Glauber dynamics of the Ising ferromagnet in a field on the honeycomb bilayer

Every site of the honeycomb bilayer (each site has 3 in-plane bonds and 1 interlayer bond) has a spin + or −. A configuration's weight has a factor 3/2 per in-plane bond with equal spins, 5/4 per interlayer bond with equal spins and 3 per +. At rate 1 each site is redrawn given the rest. Bound the generator's least nonzero decay rate Δ, for all large periodic systems whose sides are multiples of 6 cells.

All bounds and ranges are rounded outwards (lower limits down, upper ones up). The percentage width comes from the printed bounds.

Dobrushin's bound. A one-site difference between two coupled copies heals at rate 1. It spreads to a neighbour no faster than its influence, the total variation by which it changes that neighbour's law. So Δ ≥ 1 − Σ influence. Throughout, outside neighbours are treated as independent, even if shared or adjacent, which only adds cases. A site's law, as one neighbour (the partner) changes, with one row for each value of its odds:
other neighbours | odds +:− without the partner | P(+) if the partner is +, − | influence (decimals rounded up)
in-plane bond:
in-plane ++, interlayer + | 135:16 | 405/437, 45/53 | 0.0778
in-plane ++, interlayer − | 27:5 | 81/91, 18/23 | 225/2093
in-plane +−, interlayer + | 15:4 | 45/53, 5/7 | 50/371
in-plane +−, interlayer − | 12:5 | 18/23, 8/13 | 50/299
in-plane −−, interlayer + | 5:3 | 5/7, 10/19 | 25/133
in-plane −−, interlayer − | 16:15 | 8/13, 32/77 | 200/1001
interlayer bond:
in-plane +++ | 81:8 | 405/437, 81/91 | 0.0367
in-plane ++− | 9:2 | 45/53, 18/23 | 81/1219
in-plane +−− | 2:1 | 5/7, 8/13 | 9/91
in-plane −−− | 8:9 | 10/19, 32/77 | 162/1463
With the largest influences rounded up, 1 − (3·0.1999 + 1·0.1108) gives Δ ≥ 0.2895.

Pairs. Minus the generator is a sum H of projectors hₓ = 1 − (conditional average over site x), which commute unless adjacent, so H² ≥ H + Σ{h,h′} over bonds. Also {h,h′} ≥ −c(h + h′), with c the two sites' maximal correlation given the rest. The largest distinct values:
bond | their odds without each other | joint weights | c²
in-plane | 16:15, 16:15 | [[256,160], [160,225]] | 32000²/(416·385·416·385) = 40000/1002001
interlayer | 8:9, 8:9 | [[320,288], [288,405]] | 46656²/(608·693·608·693) = 0.01226
So the largest c on each bond equals the largest influence, and this gains nothing on Dobrushin.

The coefficient of h may depend on the other sites, which h leaves alone. An exact check shows {h,h′} + ah + a′h′ ≥ 0 with these a, listed by the site's odds without its partner, for partner +, −:
in-plane bond: 135:16 → 0.15, −0.01; 27:5 → 0.16, 0.01; 15:4 → 0.2, 0.01; 16:15 → 0.35, 0.16; 12:5 → 0.23, 0.06; 5:3 → 0.29, 0.07
interlayer bond: 81:8 → 0.05, 0.01; 9:2 → 0.09, 0.01; 2:1 → 0.16, 0.01; 8:9 → 0.27, 0.01
Over its bonds, a site's a add up, for example, to 3·0.15 + 0.05 = 0.5 amid in-plane +++, interlayer +; 3·0.16 + 0.01 = 0.49 amid in-plane +++, interlayer −; −0.01 + 2·0.2 + 0.09 = 0.48 amid in-plane ++−, interlayer +; 0.01 + 2·0.23 + 0.01 = 0.48 amid in-plane ++−, interlayer −; 2·0.01 + 0.29 + 0.16 = 0.47 amid in-plane +−−, interlayer +; 0.35 + 2·0.06 + 0.01 = 0.48 amid in-plane +−−, interlayer −; 3·0.07 + 0.27 = 0.48 amid in-plane −−−, interlayer +. The largest possible sum is 0.5, so Δ ≥ 0.5.

Clusters. A semidefinite program shares the products in H² among the bonds and the connected sets of k sites, so that each set's Σb{h,h′} + Σah is ≥ 0 for every boundary. Then Δ ≥ 1 − Σa, summed over the sets that contain a site.
k | shapes | boundary cases | Δ ≥ (each a constant) | Δ ≥ (each a depends on the neighbours) | unknowns in the latter | seconds
2 | 2 | 31 | 0.2898 | 0.533 | 20 | 0.03
3 | 2 | 187 | 0.319 | 0.583 | 81 | 0.4
4 | 6 | 1097 | 0.370 | 0.631 | 207 | 9
Without the positive products of non-neighbours, k = 4 gives 0.556.

Upper bound. Δ ≤ ⟨H²⟩/⟨H⟩ for any test function. Take Σεₓuₓ, with u = 1, −1 on +, − and ε of one sign. With dₓ = hₓuₓ, the ratio is 1 + 2Σ_bonds Re(ε*ε′)⟨dd′⟩/Σ_sites |ε|²⟨d²⟩. Each average lies between its extremes over all boundary conditions of a surrounding patch:
patch | ⟨d²⟩ | ⟨dd′⟩ in-plane | ⟨dd′⟩ interlayer | Δ ≤
8 sites (0.02 s) | 0.346 to 0.572 | −0.0817 to −0.0312 | −0.0402 to −0.0154 | 0.810
10 sites (0.02 s) | 0.35 to 0.528 | −0.0722 to −0.0316 | −0.0362 to −0.0156 | 0.791
14 sites (0.04 s) | 0.357 to 0.439 | −0.0586 to −0.0323 | −0.0295 to −0.016 | 0.743
20 sites (0.5 s) | 0.359 to 0.408 | −0.0424 to −0.0334 | −0.0213 to −0.0166 | 0.714
Per cell, the last is 1 + (−12·0.0334 − 4·0.0166)/(4·0.408). So 0.631 ≤ Δ ≤ 0.714, a width of 12% of the upper bound.